Three-index conditions on a few orbitals: triplet dichlorocarbene (CCl₂), (6e, 6o)

The model geometry, chosen for the triplet, is C2v, with these bond lengths in Å: each C–Cl 1.68. Angle: Cl1–C–Cl2 128°. H is the Coulomb Hamiltonian of 6 electrons in the 6 natural orbitals of a ³B₁ CASSCF/def2-TZVP solution, with 17 inner orbitals (7 a₁, 2 a₂, 2 b₁, 6 b₂) kept full. This finite model is defined by its integrals in double precision, and its lower bounds say nothing about the continuum.

Orbitals (C2v labels; main atomic weights):
1 (a₁): σ(C–Cl); Cl 3p 52%, C 2s 40%
2 (b₂): σ(C–Cl); Cl 3p 61%, C 2p 37%
3 (b₁): C 2pπ
4 (a₁): on C; C 2p 58%, C 2s 28%
5 (a₁): σ*(C–Cl); Cl 3p 41%, C 2p 25%, C 2s 25%
6 (b₂): σ*(C–Cl); C 2p 49%, Cl 3p 34%

The determinant Φ with occupations |221100⟩ and unpaired spins up lies at −956.7923 hartree. E is H's lowest triplet eigenvalue, in millihartree (mEh) from there, and −E will be called the correlation energy. On which orbitals must T1 and T2′ be imposed to mend the DQG lower bound?

Energy bounds are rounded outwards (lower ones down, upper ones up). The gaps and percentages that follow come from the printed numbers.

⟨H⟩ is linear in the one- and two-electron density matrices (the moments), so its minimum under conditions that every state obeys is a lower bound, here certified in interval arithmetic. The minimizing moments are called the optimum. With annihilators a, occupations n = a†a and their total N, ⟨B†B⟩ ≥ 0 for any linear combination B of monomials aa (D), a†a† (Q) or a†a (G). For aaa (T1) or a†aa (T2), the three-electron terms cancel in ⟨B†B + BB†⟩ ≥ 0. T2′ is ⟨B†B + CC†⟩ ≥ 0, where C is of type a†aa and B adds single annihilators to it. With S_z = S = 1, the sum rules are ⟨X(N↑ − 4)⟩ = ⟨X(N↓ − 2)⟩ = ⟨XS₊⟩ = 0 for X = 1 or a†a.

Full CI (51 ³B₁ functions) gives a state Ψ with the leading weights |221100⟩ 0.974, |111111⟩ 0.0077, |021120⟩ 0.0040, |121110⟩ 0.0036, |201102⟩ 0.0035, |201120⟩ 0.0019 and occupations 1.977, 1.977, 1.000, 0.999, 0.027, 0.020. Ψ proves E ≤ −37.3333 and is numerically exact, so a lower bound's gap to that is its own slack. DQG gives E ≥ −39.182 in 0.1 s, a gap of 1.8487 mEh, or 5.0% of the correlation energy.

Restricted to k orbitals, T1 and T2′ are matrices with one row for each operator, or C(2k,3) + 2k C(2k,2) + 2k rows. The DQG optimum, with (uncertified) occupations 1.976, 1.975, 1.000, 1.000, 0.029, 0.021, violates them by over 10⁻⁵ on 3 of the 15 pairs, 17 of the 20 triples and 15 of the 15 quadruples of orbitals. An eigenvalue is the least value of a condition's mean square over B with coefficients of norm 1. Each line below adds the conditions on one of the most violated sets to DQG, or on all sets of a size at once, as separate matrices.
orbitals | rows | lowest eigenvalue | E ≥ | DQG gap closed
{3,5} | 32 | −0.00014 | −39.179 | 0.2%
{3,4} | 32 | −0.00014 | −39.179 | 0.2%
{1,4,5} | 116 | −0.0011 | −39.008 | 9.4%
{2,5,6} | 116 | −0.00069 | −39.172 | 0.5%
{1,5,6} | 116 | −0.00057 | −39.169 | 0.7%
{2,4,5,6} | 288 | −0.0019 | −38.886 | 16%
{1,2,4,5} | 288 | −0.0019 | −38.707 | 26%
{1,2,4,6} | 288 | −0.0018 | −38.882 | 16%
{1,2,3,5} | 288 | −0.0017 | −39.102 | 4.3%
all pairs | 480 | – | −39.176 | 0.3%
all triples | 2320 | – | −38.927 | 14%
all quadruples | 4320 | – | −38.095 | 59%

Now grow the best of those quadruples, 1, 2 [σ(C–Cl)], 4 [on C] and 5 [σ*(C–Cl)], by adding each time the orbital that exposes the lowest eigenvalue. The DQG optimum violates T1 on the set. Take B₁ = a₂↓a₂↑a₁↓, B₂ = a₅↑a₄↓a₁↓ and B₃ = a₅↓a₅↑a₁↓ (braces are anticommutators).
rounded mean of | Ψ | DQG
{B₁†, B₁} = n₁↓n₂↑n₂↓ + (1−n₁↓)(1−n₂↑)(1−n₂↓) = 1 − n₁↓ − n₂↑ − n₂↓ + n₁↓n₂↑ + n₁↓n₂↓ + n₂↑n₂↓ | 0.9744 | 0.9774
{B₂†, B₂} = n₁↓n₄↓n₅↑ + (1−n₁↓)(1−n₄↓)(1−n₅↑) | 0.0047 | 0.0035
{B₃†, B₃} = n₁↓n₅↑n₅↓ + (1−n₁↓)(1−n₅↑)(1−n₅↓) | 0.0033 | 0.0019
{B₁†, B₂} = [n₁↓ + (1−n₁↓)]a†₂↑a†₂↓a₅↑a₄↓ = a†₂↑a†₂↓a₅↑a₄↓ | 0.0242 | 0.0334
{B₁†, B₃} = [n₁↓ + (1−n₁↓)]a†₂↑a†₂↓a₅↓a₅↑ = a†₂↑a†₂↓a₅↓a₅↑ | −0.0436 | −0.0461
{B₂†, B₃} = −[n₁↓n₅↑ − (1−n₁↓)(1−n₅↑)]a†₄↓a₅↓ = (1 − n₁↓ − n₅↑)a†₄↓a₅↓ | 0.0004 | 0.0006
For B = B₁ − 6B₂ + 11B₃, the last column gives ⟨B†B + BB†⟩ = 0.9774 + 36×0.0035 + 121×0.0019 − 12×0.0334 − 22×0.0461 − 132×0.0006 = −0.1609, against 0.2405 in Ψ.
The DQG optimum violates T2′ on the set. Take B₁ = a†₂↑a₄↓a₁↑, B₂ = a†₂↑a₅↓a₁↑, B₃ = a†₂↑a₅↓a₄↑ and B₄ = a†₂↑a₄↓a₄↑.
rounded mean of | Ψ | DQG
{B₁†, B₁} = n₁↑(1−n₂↑)n₄↓ + (1−n₁↑)n₂↑(1−n₄↓) = n₂↑ − n₁↑n₂↑ + n₁↑n₄↓ − n₂↑n₄↓ | 0.00978 | 0.01012
{B₂†, B₂} = n₁↑(1−n₂↑)n₅↓ + (1−n₁↑)n₂↑(1−n₅↓) | 0.00845 | 0.00767
{B₃†, B₃} = (1−n₂↑)n₄↑n₅↓ + n₂↑(1−n₄↑)(1−n₅↓) | 0.00528 | 0.00546
{B₄†, B₄} = (1−n₂↑)n₄↑n₄↓ + n₂↑(1−n₄↑)(1−n₄↓) | 0.00316 | 0.00465
{B₁†, B₂} = [n₁↑(1−n₂↑) − (1−n₁↑)n₂↑]a†₄↓a₅↓ = (n₁↑ − n₂↑)a†₄↓a₅↓ | 0.00157 | 0.00362
{B₁†, B₃} = [(1−n₂↑) + n₂↑]a†₁↑a†₄↓a₅↓a₄↑ = a†₁↑a†₄↓a₅↓a₄↑ | −0.00015 | −0.00058
{B₁†, B₄} = [(1−n₂↑)n₄↓ − n₂↑(1−n₄↓)]a†₁↑a₄↑ = −(n₂↑ − n₄↓)a†₁↑a₄↑ | 0.00380 | 0.00433
{B₂†, B₃} = [(1−n₂↑)n₅↓ − n₂↑(1−n₅↓)]a†₁↑a₄↑ = −(n₂↑ − n₅↓)a†₁↑a₄↑ | 0.00110 | 0.00043
{B₂†, B₄} = [(1−n₂↑) + n₂↑]a†₁↑a†₅↓a₄↓a₄↑ = a†₁↑a†₅↓a₄↓a₄↑ | −0.00046 | −0.00021
{B₃†, B₄} = [(1−n₂↑)n₄↑ − n₂↑(1−n₄↑)]a†₅↓a₄↓ = −(n₂↑ − n₄↑)a†₅↓a₄↓ | 0.00229 | 0.00337
For B = 2B₁ − B₂ + 2B₃ − 3B₄, the last column gives ⟨B†B + BB†⟩ = 4×0.01012 + 0.00767 + 4×0.00546 + 9×0.00465 − 4×0.00362 − 8×0.00058 − 12×0.00433 − 4×0.00043 − 6×0.00021 − 12×0.00337 = −0.00266, against 0.00941 in Ψ. With 288 rows on {1,2,4,5} (0.2 s), E ≥ −38.707: 26% of the DQG gap is closed.

Adding orbital 3 or 6 would expose an eigenvalue of −0.0016 or −0.0023, so 6 [σ*(C–Cl)] is next. The previous optimum violates T1 on the enlarged set. Take B₁ = a₅↑a₂↓a₂↑ and B₂ = a₆↑a₂↑a₁↓.
rounded mean of | Ψ | optimum
{B₁†, B₁} = n₂↑n₂↓n₅↑ + (1−n₂↑)(1−n₂↓)(1−n₅↑) = 1 − n₂↑ − n₂↓ − n₅↑ + n₂↑n₂↓ + n₂↑n₅↑ + n₂↓n₅↑ | 0.0116 | 0.0118
{B₂†, B₂} = n₁↓n₂↑n₆↑ + (1−n₁↓)(1−n₂↑)(1−n₆↑) | 0.0032 | 0.0016
{B₁†, B₂} = −[n₂↑ + (1−n₂↑)]a†₂↓a†₅↑a₆↑a₁↓ = −a†₂↓a†₅↑a₆↑a₁↓ | 0.0057 | 0.0051
In the last column the cross term's size exceeds the Cauchy–Schwarz limit √(0.0118×0.0016) = 0.0043. For B = B₁ − 2B₂, ⟨B†B + BB†⟩ = 0.0118 + 4×0.0016 − 4×0.0051 = −0.0022, against 0.0016 in Ψ.
The previous optimum violates T2′ on the enlarged set. Take B₁ = a†₂↓a₆↑a₅↑, B₂ = a†₆↓a₆↑a₁↑, B₃ = a†₄↓a₆↑a₂↑ and B₄ = a†₅↓a₆↑a₂↑.
rounded mean of | Ψ | optimum
{B₁†, B₁} = (1−n₂↓)n₅↑n₆↑ + n₂↓(1−n₅↑)(1−n₆↑) = n₂↓ − n₂↓n₅↑ − n₂↓n₆↑ + n₅↑n₆↑ | 0.97436 | 0.97641
{B₂†, B₂} = n₁↑n₆↑(1−n₆↓) + (1−n₁↑)(1−n₆↑)n₆↓ | 0.00712 | 0.00615
{B₃†, B₃} = n₂↑(1−n₄↓)n₆↑ + (1−n₂↑)n₄↓(1−n₆↑) | 0.00337 | 0.00301
{B₄†, B₄} = n₂↑(1−n₅↓)n₆↑ + (1−n₂↑)n₅↓(1−n₆↑) | 0.00354 | 0.00261
{B₁†, B₂} = −[n₆↑ + (1−n₆↑)]a†₅↑a†₆↓a₂↓a₁↑ = −a†₅↑a†₆↓a₂↓a₁↑ | 0.04960 | 0.04711
{B₁†, B₃} = [n₆↑ + (1−n₆↑)]a†₄↓a†₅↑a₂↓a₂↑ = a†₄↓a†₅↑a₂↓a₂↑ | 0.02422 | 0.02814
{B₁†, B₄} = −[n₆↑ + (1−n₆↑)]a†₅↑a†₅↓a₂↓a₂↑ = −a†₅↑a†₅↓a₂↓a₂↑ | 0.04355 | 0.04417
{B₂†, B₃} = −[n₆↑ + (1−n₆↑)]a†₁↑a†₄↓a₆↓a₂↑ = −a†₁↑a†₄↓a₆↓a₂↑ | 0.00183 | 0.00223
{B₂†, B₄} = −[n₆↑ + (1−n₆↑)]a†₁↑a†₅↓a₆↓a₂↑ = −a†₁↑a†₅↓a₆↓a₂↑ | 0.00351 | 0.00380
{B₃†, B₄} = −[n₂↑n₆↑ − (1−n₂↑)(1−n₆↑)]a†₅↓a₄↓ = (1 − n₂↑ − n₆↑)a†₅↓a₄↓ | 0.00079 | 0.00072
For B = B₁ + 10B₂ − 8B₃ − 21B₄, the last column gives ⟨B†B + BB†⟩ = 0.97641 + 100×0.00615 + 64×0.00301 + 441×0.00261 + 20×0.04711 − 16×0.02814 − 42×0.04417 − 160×0.00223 − 420×0.00380 + 336×0.00072 = −0.13900, against 0.73700 in Ψ. With 580 rows on {1,2,4,5,6} (0.5 s), E ≥ −37.3974: 97% of the DQG gap is closed.

Orbital 3 [C 2pπ] comes last. The previous optimum violates T1 on the enlarged set. For B = a₄↑a₃↓a₃↑, {B†, B} = n₃↑n₃↓n₄↑ + (1−n₃↑)(1−n₃↓)(1−n₄↑) = 1 − n₃↑ − n₃↓ − n₄↑ + n₃↑n₃↓ + n₃↑n₄↑ + n₃↓n₄↑ has the rounded mean 0.00000 in Ψ, but −0.00005 in that optimum.
The previous optimum violates T2′ on the enlarged set. For B = a†₁↑a₃↓a₃↑, {B†, B} = (1−n₁↑)n₃↑n₃↓ + n₁↑(1−n₃↑)(1−n₃↓) = n₁↑ − n₁↑n₃↑ − n₁↑n₃↓ + n₃↑n₃↓ has the rounded mean 0.00000 in Ψ, but −0.00006 in that optimum. With 1,024 rows on {1,2,3,4,5,6} (0.9 s), E ≥ −37.3429: 99.5% of the DQG gap is closed, and 0.0096 mEh (0.026% of the correlation energy) is left.

Leaving one orbital out loses part of the full gain, from DQG to T1 and T2′ on all orbitals:
orbital | occupation in Ψ | E ≥ | share of the full gain lost
1 [σ(C–Cl)] | 1.977 | −38.768 | 77%
2 [σ(C–Cl)] | 1.977 | −38.510 | 63%
3 [C 2pπ] | 1.000 | −37.3974 | 3.0%
4 [on C] | 0.999 | −38.401 | 58%
5 [σ*(C–Cl)] | 0.027 | −38.764 | 77%
6 [σ*(C–Cl)] | 0.020 | −38.401 | 58%

So 5 of the 6 orbitals, with 57% of the rows, bring 97% of what all 6 gain.